The bottom of a frustrated band on an infinite decorated chain of three sites per cell

The operator cᵢ† puts a particle on site i. H is the sum of h over all shifts of the site numbers by multiples of 3. Enclose the lowest one-particle energy E₀ for
  (a) h = (2c₁†c₂ + 2c₁†c₃ + 2c₁†c₄ + c₁†c₅ − c₂†c₃ − c₃†c₅ + h.c.) − c₁†c₁ + 2c₂†c₂ + 2c₃†c₃
  (b) h = (−2c₁†c₂ + 2c₁†c₃ − c₁†c₄ − c₁†c₅ + 2c₂†c₃ − c₃†c₅ + h.c.) + c₁†c₁ − c₂†c₂ − c₃†c₃
  (c) h = (−2c₁†c₂ + 2c₁†c₃ − 2c₁†c₄ − c₁†c₅ − c₂†c₃ − 2c₃†c₅ + h.c.) + c₃†c₃
  (d) h = (c₁†c₂ − 2c₁†c₃ + c₁†c₄ + c₁†c₅ − c₂†c₃ − 2c₃†c₅ + h.c.) + c₁†c₁ − c₂†c₂

Bounds are rounded outwards (lower ones down, upper ones up). Percentages come from the rounded numbers as printed.

(a) For amplitudes that gain a phase z = exp(ik) per cell, H becomes
  [−1 + 2z + 2z⁻¹, 2 + z, 2]
  [2 + z⁻¹, 2, −1 − z⁻¹]
  [2, −1 − z, 2]
Making every hopping negative can only lower E₀, as replacing ψ by |ψ| shows. The least ratio Hψ/ψ of any positive ψ is then a lower bound (Barta). With all hoppings negative and z = 1, (9, 4, 3) goes to (−63, −25, −20), so E₀ ≥ −7.

With the true signs, and x = cos k in [−1, 1], the leading minors of H + 5.7 are
  4x + 4.7 ≥ 0.7, least at x = −1
  26.8x + 31.19 ≥ 4.39, least at x = −1
  −8x² + 176.96x + 187.963 ≥ 3.003, least at x = −1
The last is never negative and the others are positive, so by Sylvester's criterion E₀ ≥ −5.7. But det(H + 5.6) = −8x² + 171.44x + 176.096 is −3.344 at x = −1, so a level lies below −5.6.

Hence −5.7 ≤ E₀ ≤ −5.6, a gap of 1.5% of the upper bound's depth below the spectrum's mean (at 1). Numerically (uncertified) E₀ ≈ −5.6533, so the upper bound has 53% of the slack.

(b) Now H(z) is
  [1 − z − z⁻¹, −2 − z, 2]
  [−2 − z⁻¹, −1, 2 − z⁻¹]
  [2, 2 − z, −1]
With all hoppings negative and z = 1, (8, 9, 8) goes to (−51, −57, −51), so E₀ ≥ −51/8 ≥ −6.38.

With the true signs, the leading minors of H + 5.2 are
  −2x + 6.2 ≥ 4.2, least at x = 1
  −12.4x + 21.04 ≥ 8.64, least at x = 1
  −8x² − 17.28x + 28.568 ≥ 3.288, least at x = 1
So E₀ ≥ −5.2. But det(H + 5.1) = −8x² − 15.62x + 23.141 is −0.479 at x = 1, so a level lies below −5.1.

Hence −5.2 ≤ E₀ ≤ −5.1, a gap of 2.1% of the upper bound's depth below the spectrum's mean (at −1/3). Numerically E₀ ≈ −5.1131, so the lower bound has 87% of the slack.

(c) Now H(z) is
  [−2z − 2z⁻¹, −2 − z, 2]
  [−2 − z⁻¹, 0, −1 − 2z⁻¹]
  [2, −1 − 2z, 1]
With all hoppings negative and z = 1, (6, 4, 3) goes to (−42, −27, −21), so E₀ ≥ −7.

With the true signs, the leading minors of H + 5.7 are
  −4x + 5.7 ≥ 1.7, least at x = 1
  −26.8x + 27.49 ≥ 0.69, least at x = 1
  16x² − 162.36x + 148.883 ≥ 2.523, least at x = 1
So E₀ ≥ −5.7. But det(H + 5.6) = 16x² − 156.64x + 139.576 is −1.064 at x = 1, so a level lies below −5.6.

Hence −5.7 ≤ E₀ ≤ −5.6, a gap of 1.7% of the upper bound's depth below the spectrum's mean (at 1/3). Numerically E₀ ≈ −5.6305, so the lower bound has 70% of the slack.

(d) Now H(z) is
  [1 + z + z⁻¹, 1 + z, −2]
  [1 + z⁻¹, −1, −1 − 2z⁻¹]
  [−2, −1 − 2z, 0]
With all hoppings negative and z = 1, (7, 8, 7) goes to (−37, −43, −38), so E₀ ≥ −38/7 ≥ −5.43.

With the true signs, the leading minors of H + 3.6 are
  2x + 4.6 ≥ 2.6, least at x = −1
  3.2x + 9.96 ≥ 6.76, least at x = −1
  −8x² − 4.88x + 14.456 ≥ 1.576, least at x = 1
So E₀ ≥ −3.6. But det(H + 3.5) = −8x² − 5.5x + 11.875 is −1.625 at x = 1, so a level lies below −3.5.

Hence −3.6 ≤ E₀ ≤ −3.5, a gap of 2.9% of the upper bound's depth below the spectrum's mean (at 0). Numerically E₀ ≈ −3.5518, so the upper bound has 52% of the slack.